Lattice gas on the trillium lattice, with a hard core, V₃ and V₄

The infinite trillium lattice has sites (2,1,−1), (0,0,0), (−1,2,1), (1,−1,2), repeated with periods (4,0,0), (0,4,0) and (0,0,4), with metric R² = x² + y² + z². Each site has an occupation n = 0 or 1, and H = Σ V nᵢnⱼ, counting each pair once, with couplings labelled by symmetry class. No two particles may form a pair of class 1 or 2.

class | R² | example | pairs per site
1 | 6 | (2,1,−1) to (0,0,0) | 3
2 | 14 | (0,0,0) to (3,2,1) | 6
3 | 16 | (0,0,0) to (4,0,0) | 3
4 | 22 | (0,0,0) to (−3,3,2) | 3

Bound the least energy per site E₀ at each density θ from 0 to close packing, for (V₃, V₄) = (5, 4).

With spatial averages θ = ⟨n⟩ and P = ⟨nᵢnⱼ⟩, the energy per site is E = 3V₃P₃ + 3V₄P₄. An inequality that holds in every state of a small cluster can be averaged over all the cluster's symmetry images. That makes it a linear constraint on these moments in any configuration, periodic or not. Below, a, b, c, … are the values on a cluster's sites, in order, and brackets give the classes of their pairs. Coexisting domains of two structures attain the chord between their points (θ, E). Kanamori's method proves a chord to be E₀ by writing E minus the chord as a sum of nonnegative terms.

For (5, 4), E = 15P₃ + 12P₄. A search of periodic cells suggests these structures, with moments (θ, P₃, P₄):
I: the empty lattice; (0, 0, 0); E = 0
II: particles only where x + y + z ≡ 0 mod 8 (8-site cell, space group R32); (1/8, 0, 0); E = 0
III: particles only where z ≡ 0 mod 5 (20-site cell, space group P4₃2₁2); (1/5, 2/15, 0); E = 2
IV: particles only where x ≡ 2 mod 4 (4-site cell, space group R32); (1/4, 1/4, 0); E = 15/4

Chord I–II is exact, as E = 15P₃ + 12P₄ ≥ 0.
On the 13-site cluster a (1,−1,−2), b (−2,1,−1), c (2,1,−1), d (0,0,0), e (4,0,0), f (0,4,0), g (−1,−2,1), k (−1,2,1), l (3,2,1), m (1,−1,2), o (1,3,2), p (2,1,3), r (0,0,4), add these lines, whose means follow the arrows:
  a + b + g − 2(d + e + f + r) − 3(c + k + l + m + o + p) → −23θ
  3(cp + kl + mo) + de + df + dr → 12P₃
  3(eo + fp + lr) − (ak + bm + cg) → 6P₄
  2(cr + ek + fm) − (af + ap + bl + br + eg + go) → 0, in a further class 5, with R² = 30
  ef + er + fr − (ao + bp + gl) → 0, in a further class 6, with R² = 32
Over 73 allowed states the least sum is −3, so L₁ = 3 − 23θ + 12P₃ + 6P₄ ≥ 0.
On a cluster of 20 sites, optimized weights (not listed), checked on all 692 allowed states, give L₂ = 11 − 87θ + 51P₃ + 30P₄ ≥ 0.
Chord II–III is not proved: E − ((80/3)θ − 440/129) = (55/129)L₁ + (25/129)L₂ + (156/43)P₄ ≥ 0 falls 10/129 short, at moments (7/43, 8/129, 0) for which no structure was found.
On the 7-site cluster a (2,1,−1), b (0,0,0), c (4,0,0), d (3,−2,1), e (3,2,1), f (1,−1,2), g (2,1,3) [ab, ac, ad, ae, af, bd, be, bf, bg, cd, ce, cf, cg, df, dg, ef, eg, fg excluded; ag, bc, de in class 3], the integer N = a+b+c+d+e+f+g has ⟨N⟩ = 7θ and ⟨N²⟩ = 7θ + 6P₃, so (N−1)(N−2) ≥ 0 gives L₃ = 1 − 7θ + 3P₃ ≥ 0.
Chord III–IV is exact, as E − (35θ − 5) = 5L₃ + 12P₄ ≥ 0.
On (1,3,−2), (0,0,0), (4,0,0) [ab excluded; bc in 3; ac in 4], (a+b−c)(a+b−c−1) ≥ 0 gives L₄ = θ − P₃ − P₄ ≥ 0.
Also 1/4 − θ = (1/4)L₃ + (3/4)L₄ + (3/4)P₄, so IV is close-packed.

A linear program at fixed θ also bounds E₀, starting from the range that the one-site moment leaves each term alone (Fréchet's inequalities). The table gives its bound at the θ of II, III and IV as larger clusters are admitted, and the worst gap there, relative to |E| = 15/4 of IV.

θ | 1/8 | 1/5 | 1/4 | gap
each term alone (Fréchet) | 0 | 0 | 0 | 100%
plus L on ≤ 3 sites | 0 | 0 | 0 | 100%
plus L on ≤ 7 sites | 0 | 2 | 15/4 | 0
plus L on ≤ 13 sites | 0 | 2 | 15/4 | 0
plus L on ≤ 20 sites | 0 | 2 | 15/4 | 0

The searches whose results were kept took 0.5 s, with candidate clusters and inequalities already listed.